The order of the low levels of Li₂H₂⁶⁺ (60° rhombus, R = 0.8 bohr)

Two electrons move in the continuum around fixed nuclei: H(1), Li(1), H(2) and Li(2) go round a rhombus of side R, whose angle at H(1) is 60°, where R = 0.8. In atomic units Ĥ = h₁ + h₂ + 1/r₁₂, with h = −∇²/2 − 1/r_H(1) − 3/r_Li(1) − 1/r_H(2) − 3/r_Li(2). Energies omit the nuclear repulsion, 4·3/0.8 + 9/0.8 + 1/1.386 ≈ 26.972. The point group is D2h, with H(1) at (0.69, 0, 0), Li(1) at (0, 0.40, 0), H(2) at (−0.69, 0, 0) and Li(2) at (0, −0.40, 0). Levels are numbered 1¹Ag, 2¹Ag, … in each sector. How much of their order can be proved?

Bounds are rounded outwards (lower ones down, upper ones up). Gaps come from the printed numbers.

The states of h below −1.46 are counted by the eigenvalues above 1 of its Birman–Schwinger kernel. Expanding that in 2024 Sturmians, with a bound on the rest, shows that eigenvalue number 31 is at most 0.965, so there are only 30: 8×ag + 5×b₂u + 5×b₃u + 5×b₁u + 2×b₁g + 2×b₃g + 2×b₂g + au. Gaussian orbitals |i⟩ approximate those, and 4×ag + b₁g + 2×b₃u + 2×b₂u + b₂g + b₃g + 2×b₁u more allow for correlation. Bounds on their residuals prove h ≥ Σ eᵢ|i⟩⟨i| − 1.46(1 − P), where P projects on all 43. These are the main ones used below, with their radius about the centre of charge, their mean inverse distance from each kind of centre (which shows where they sit) and their e:

orbital | √⟨r²⟩ | ⟨1/r_H(1)⟩ | ⟨1/r_Li(1)⟩ | e
1ag | 0.550 | 1.36 | 2.32 | −11.791
1b₂u | 0.702 | 1.15 | 2.30 | −8.470
1b₃u | 0.912 | 1.53 | 1.24 | −6.477
1b₁u | 0.982 | 1.00 | 1.19 | −5.629
2ag | 1.3 | 0.98 | 1.04 | −4.763
3ag | 1.3 | 1.02 | 1.04 | −3.974
1b₁g | 1.4 | 0.86 | 0.88 | −3.600
2b₂u | 1.7 | 0.66 | 0.89 | −3.550
1b₃g | 1.5 | 0.72 | 0.85 | −3.399
4ag | 1.5 | 0.77 | 0.79 | −3.325
1b₂g | 1.5 | 0.79 | 0.75 | −3.298

Without repulsion a configuration has its bare energy, the sum of its e. A state with an electron outside P is only known to lie above −11.791 − 1.46 = −13.251, a ceiling on every bound from these orbitals. Bazley's projection restores part of the repulsion: by Cauchy–Schwarz, 1/r₁₂ is at least the operator that is (Q r₁₂ Q)⁻¹ on a set Q of configurations and 0 elsewhere, so that replacement lowers every level. Here Q holds all 1849 products, and the true Ĥ in the same space gives upper bounds (59 s). Each gap is relative to the level's distance below the one-electron ion at −11.788.

level | leading configuration (uncertified) | its bare energy | lower | upper | gap
1¹Ag | (1ag)² 98% | −11.791 − 11.791 = −23.582 | −21.920 | −21.829 | 0.91%
1³B₂u | 1ag 1b₂u over 99% | −11.791 − 8.470 = −20.261 | −19.138 | −19.116 | 0.30%
1¹B₂u | 1ag 1b₂u 98% | −11.791 − 8.470 = −20.261 | −18.421 | −18.266 | 2.4%
1³B₃u | 1ag 1b₃u over 99% | −11.791 − 6.477 = −18.268 | −17.229 | −17.211 | 0.33%
1¹B₃u | 1ag 1b₃u 98% | −11.791 − 6.477 = −18.268 | −16.987 | −16.924 | 1.2%
1³B₁u | 1ag 1b₁u 99% | −11.791 − 5.629 = −17.420 | −16.415 | −16.396 | 0.41%
1¹B₁u | 1ag 1b₁u 97% | −11.791 − 5.629 = −17.420 | −16.236 | −16.182 | 1.2%
1³Ag | 1ag 2ag 98% | −11.791 − 4.763 = −16.554 | −15.734 | −15.721 | 0.33%
2¹Ag | 1ag 2ag 73% | −11.791 − 4.763 = −16.554 | −15.657 | −15.625 | 0.83%
3¹Ag | (1b₂u)² 64% | −8.470 − 8.470 = −16.940 | −15.513 | −15.410 | 2.8%
2³Ag | 1ag 3ag 97% | −11.791 − 3.974 = −15.765 | −14.901 | −14.879 | 0.71%
4¹Ag | 1ag 3ag 84% | −11.791 − 3.974 = −15.765 | −14.802 | −14.744 | 2.0%
2³B₂u | 1ag 2b₂u 98% | −11.791 − 3.550 = −15.341 | −14.671 | −14.652 | 0.66%
1¹B₁g | 1ag 1b₁g 92% | −11.791 − 3.600 = −15.391 | −14.621 | −14.597 | 0.85%
1³B₁g | 1ag 1b₁g 97% | −11.791 − 3.600 = −15.391 | −14.616 | −14.593 | 0.82%
2¹B₂u | 1ag 2b₂u 95% | −11.791 − 3.550 = −15.341 | −14.614 | −14.570 | 1.6%
1³B₃g | 1ag 1b₃g 97% | −11.791 − 3.399 = −15.190 | −14.456 | −14.426 | 1.1%
1¹B₃g | 1ag 1b₃g 96% | −11.791 − 3.399 = −15.190 | −14.450 | −14.414 | 1.4%
3³Ag | 1ag 4ag 97% | −11.791 − 3.325 = −15.116 | −14.396 | −14.372 | 0.93%
1³B₂g | 1ag 1b₂g 97% | −11.791 − 3.298 = −15.089 | −14.386 | −14.364 | 0.85%
1¹B₂g | 1ag 1b₂g 97% | −11.791 − 3.298 = −15.089 | −14.379 | −14.352 | 1.1%
5¹Ag | 1ag 4ag 94% | −11.791 − 3.325 = −15.116 | −14.379 | −14.346 | 1.3%

The same calculation puts every other level at −14.241 or above, so exactly 12·1 + 10·3 = 42 states lie lower, counting each level's spin and spatial degeneracy. The proved order is 1¹Ag < 1³B₂u < 1¹B₂u < 1³B₃u < 1¹B₃u < 1³B₁u < 1¹B₁u < 1³Ag < 2¹Ag < 3¹Ag < 2³Ag < 4¹Ag < 2³B₂u < {1¹B₁g, 1³B₁g, 2¹B₂u} < {1³B₃g, 1¹B₃g} < {3³Ag, 1³B₂g, 1¹B₂g, 5¹Ag}, with overlapping enclosures in braces. Repulsion puts 2¹Ag below 3¹Ag, although 1ag 2ag starts 0.386 above (1b₂u)².

Separate Temple–Lehmann bounds with correlated Gaussians narrow 1¹Ag to [−21.8339488, −21.8339131], 1³B₂u to [−19.1169373, −19.1168888] and 1¹B₂u to [−18.277476, −18.277348].

Where one configuration makes up at least half of both a triplet and a singlet of the same symmetry, the best of these enclosures test Hund's rule. The means are those of the pure configuration in each spin:

configuration | levels | ⟨r₁₂⟩ | ⟨1/r₁₂⟩ | singlet − triplet | lower level
1ag 1b₂u | 1³B₂u, 1¹B₂u | 0.984, 0.641 | 1.16, 2.11 | [0.8394128, 0.8395893] | triplet
1ag 1b₃u | 1³B₃u, 1¹B₃u | 1.07, 0.904 | 1.08, 1.42 | [0.224, 0.305] | triplet
1ag 1b₁u | 1³B₁u, 1¹B₁u | 1.11, 0.976 | 1.05, 1.32 | [0.160, 0.233] | triplet
1ag 2ag | 1³Ag, 2¹Ag | 1.35, 1.31 | 0.857, 1.05 | [0.064, 0.109] | triplet
1ag 3ag | 2³Ag, 4¹Ag | 1.30, 1.28 | 0.921, 1.04 | [0.077, 0.157] | triplet
1ag 2b₂u | 2³B₂u, 2¹B₂u | 1.68, 1.68 | 0.709, 0.810 | [0.038, 0.101] | triplet
1ag 1b₁g | 1³B₁g, 1¹B₁g | 1.42, 1.41 | 0.833, 0.891 | [−0.028, 0.019] | undecided
1ag 1b₃g | 1³B₃g, 1¹B₃g | 1.48, 1.47 | 0.799, 0.845 | [−0.024, 0.042] | undecided
1ag 4ag | 3³Ag, 5¹Ag | 1.51, 1.50 | 0.774, 0.808 | [−0.007, 0.050] | undecided
1ag 1b₂g | 1³B₂g, 1¹B₂g | 1.54, 1.54 | 0.754, 0.779 | [−0.015, 0.034] | undecided